A moment hierarchy for spins 1/2 on a cage of 16 corner-sharing triangles

All 24 sites have spin s = 1/2. H = Σ J Sᵢ·Sⱼ over 48 bonds:
J = 1 on the path 1–2–…–24, 1–3, 1–8, 1–21, 2–15, 2–24, 3–5, 4–13, 4–14, 5–7, 6–12, 6–13, 7–9, 8–21, 9–11, 10–19, 10–20, 11–17, 12–17, 14–16, 15–24, 16–18, 18–23, 19–23, 20–22, 22–24
It has 1.7×10⁷ states and 16 site symmetries. Enclose its ground-state energy E₀.

Bounds are rounded outwards (lower ones down, upper ones up). Gaps and percentages come from the printed bounds.

Luttinger–Tisza. The matrix J has det(x − J) = (x + 2)⁸(x − 2)(x − 4)(x² − 2x − 4)(x² − 2)²(x⁴ − 4x³ + 2x² + 4x − 2)². Its lowest eigenvalue is −2 (8-fold), so J + μ ⪰ 0 for μ = 2. Then H + ½Σ μSᵢ² is a sum of squares, and E₀ ≥ −½Σ μ s(s+1) = −½(24×2×0.75) ≥ −18.000. With s² instead, unentangled states have ⟨H⟩ ≥ −6.000.

Or split H into solvable pieces and their symmetry images, and add up the minima. S(A) sums the spins on the sites A:
  0.5 S(1,2,3)² ≥ 0.5×(1/2)×(3/2) = 0.375 [8 images]
  0.5 S(3,4,5)² ≥ 0.5×(1/2)×(3/2) = 0.375 [8 images]
Subtract the squares' s(s+1) terms, 24×0.75 = 18. So E₀ ≥ 8×0.375 + 8×0.375 − 18 = −12. Luttinger–Tisza's optimum would make 0.5 S(3,4,5)² ≈ 0.00, below its minimum.

Singlets on 1–2, 3–5, 4–13, 6–12, 7–9, 8–21, 10–19, 11–17, 14–16, 15–24, 18–23, 20–22 give E₀ ≤ −12×0.75 = −9.

Matrix-product states of spin 0 keeping 10, 30, 100 and 300 multiplets (10 s) certify E₀ ≤ −10.412, −10.551, −10.623 and −10.629. From below, minimize ⟨H⟩ over moments that obey ⟨O†O⟩ ≥ 0 for O in a growing span of operators, and two commutator conditions that any ground state meets. Quadratics are Sᵢ·Sⱼ, Sᵢ×Sⱼ and the symmetric traceless tensors SᵢᵃSⱼᵇ. Gaps are relative to the best trial energy, −10.629:
  the identity and the 24 spins, which is Luttinger–Tisza with the best μ (25 moments, <0.1 s): E₀ ≥ −18.000, gap 69%
  + quadratics on the 48 bonds (243 moments, 0.2 s): E₀ ≥ −12.001, gap 13%
  + quadratics on 140 pairs within distance 2 (1361 moments, 4 s): E₀ ≥ −11.778, gap 11%
  + quadratics on all 276 pairs (2124 moments, 18 s): E₀ ≥ −11.595, gap 9.1%
  + ⟨[H, Sᵢ·Sⱼ×Sₖ]⟩ = 0 (2124 moments, 23 s): E₀ ≥ −11.585, gap 9.0%
  + ⟨[O†, [H, O]]⟩ ≥ 0 (2124 moments, 59 s): E₀ ≥ −11.501, gap 8.2%
So −0.4793 ≤ E₀/24 ≤ −0.4428. Entanglement gains at least −6 + 10.629 = 4.629, and the enclosure's width, 0.872, is 19% of that.

The quadratics gain 6.405 in reaching −11.595. That bound falls to −11.762 (3% of the gain lost) without Sᵢ·Sⱼ, falls to −11.869 (4% of the gain lost) without Sᵢ×Sⱼ and falls to −11.658 (under 1% of the gain lost) without the tensors.

Uncertified mean ⟨Sᵢ·Sⱼ⟩ in the last relaxation (trial state in brackets), for 128 of the 276 pairs:
  distance 1: −0.234 (−0.275) on 8 pairs like 1–2, −0.243 (−0.182) on 16 pairs like 1–3, −0.231 (−0.259) on 16 pairs like 3–4, −0.257 (−0.171) on 8 pairs like 4–5
  distance 2: 0.063 (0.058) on 16 pairs like 1–4, 0.029 (−0.004) on 16 pairs like 1–5, 0.025 (0.030) on 16 pairs like 1–7
  distance 3: −0.035 (−0.015) on 16 pairs like 1–6
  distance 4: 0.036 (0.007) on 16 pairs like 1–12
The pieces' gap of 13% arises as the trial state's unrounded correlations give 0.5 S(1,2,3)² ≈ 0.49 against 0.375 and 0.5 S(3,4,5)² ≈ 0.44 against 0.375.

With ⟨H⟩ at most the trial energy, quadratics and commutators certify that in any ground state ⟨Sᵢ·Sⱼ⟩, averaged over the 8 pairs like 4–5, is in [−0.471, 0.135], which leaves its sign open. Likewise S(S+1) ≤ 9.3, so the total spin is at most 2.